Delsarte–Yudin and Cohn–Woo three-point bounds for 50 axes on ℝP¹¹ with the frame potential (1 − r²)³

N = 50 undirected axes in ℝ¹² act as classical particles. Two at an angle θ have the distance r = sin θ. The energy E sums (1 − r²)³ over all 1225 pairs, and E₀ is its minimum.

Bounds are rounded outwards (lower ones down, upper ones up). The percentages that pairs and triples leave or close come from the printed bounds.

With t = cos²θ, a pair has f(t) = t³. The zonal polynomials of ℝP¹¹ are P₁ = (12t − 1)/11, P₂ = (224t² − 84t + 3)/143, P₃ = (384t³ − 288t² + 48t − 1)/143, P₄ = (12672t⁴ − 14784t³ + 5040t² − 504t + 7)/2431, … By the addition theorem, each structure factor S_k = 1 + (1/25) Σ_pairs P_k(t) is a sum of squares. For h = Σ c_k P_k,
E = 1250 c₀ − 25 h(1) + Σ_pairs (f − h) + 25 Σ_(k≥1) c_k S_k,
so E₀ ≥ 1250 c₀ − 25 h(1) if h ≤ f and c₁, c₂, … ≥ 0.

Where should h touch f? The uniform moments are ⟨t^j⟩ = 1/12, 1/56, … If S₁ to S_m vanished, a particle's 49 partners would have Σ t^j = 50⟨t^j⟩ − 1 = 19/6, −3/28, … up to j = m. Rule m, the Gauss or Radau quadrature for these sums, puts w partners at each root t of a polynomial. As f's derivatives are nonnegative, its Hermite interpolant there is an h ≤ f. Each has c_k ≥ 0, and proves E₀ ≥ 25 Σ w f. The last column is the rule's own 1 + Σ w P_(m+1)(t), which no real configuration can make negative. All entries are calculated from the unrounded t and w.
m | polynomial | t (w) | f(t) | lower bound | S_(m+1)
1 | 294t − 19 | 0.065 (49) | 0.0002699 | 0.330 | 0.49
At m = 2, the rule has a root outside (0, 1). Rule 1 has S₃ = 1.3, S₄ = 0.83, S₅ = 1.1, S₆ = 0.98, S₇ = 1.0, and nothing negative up to k = 12, so by duality those degrees add nothing.

The tangent at t = 0.06 is, to 6 decimals,
h = 0.000216 + 0.0108(t − 0.06)
= −0.000432 + 0.0108t
= 0.000468 + 0.0099 P₁.
Here f − h = (t − 0.06)² f⁽²⁾(ξ)/2 ≥ 0, h(1) = 0.010368 and E₀ ≥ 0.32.

Rule 1 needs equiangular axes with Σ_z (x·z)(z·y) = (25/6) x·y. Among the 48 triangles on a pair, positive minus negative products of cosines would number (13/6)/√t = 8.5229, so 28.2615 would be positive, which isn't an integer. About one particle, each of its partners would see others at azimuthal cosines 0.203 (×28.261), −0.341 (×19.739), so (from the unrounded values) their structure factors on S¹⁰ would start 0, 0, 0.59, 0.47, 1.39, 1.34.

For three distinct particles x, y, z let u = x·y, v = x·z, p = y·z − uv and q = (1 − u²)(1 − v²). The zonal polynomials of the azimuths about x become Q₀ = 1, Q₁ = p, Q₂ = (11p² − q)/10, Q₃ = (13p³ − 3pq)/10, Q₄ = (65p⁴ − 26p²q + q²)/40, Q₅ = (17p⁵ − 10p³q + pq²)/8, … Averaged over triples, for i, j of the parity of k, M_k[i, j] = 48⟨u^i v^j Q_k⟩ + ⟨u^(i+j) (1 − u²)^k⟩ is positive semidefinite, by the same addition theorem, and the Gram determinant requires q ≥ p². A semidefinite program adds this up to total degree D, and interval arithmetic verifies its bound.
D | moments | nearest shells t (w) with w > 0.06, uncertified | lower bound | seconds
8 | 14 | 0.06 (49) | no gain | 0.5
12 | 33 | 0.06 (49) | no gain | 0.6
16 | 63 | 0.06 (49) | no gain | 1.7
20 | 107 | 0.06 (49) | no gain | 10

The best of 1000 numerical descents has, numerically, 33 kinds of site, with t from 4×10⁻⁷ to 0.145. Its verified energy gives 0.330 ≤ E₀ ≤ 0.479. Pairs alone leave 31% of the upper bound. Triples close 0% of that at D = 8, 0% at D = 12, 0% at D = 16 and 0% at D = 20, leaving 31%.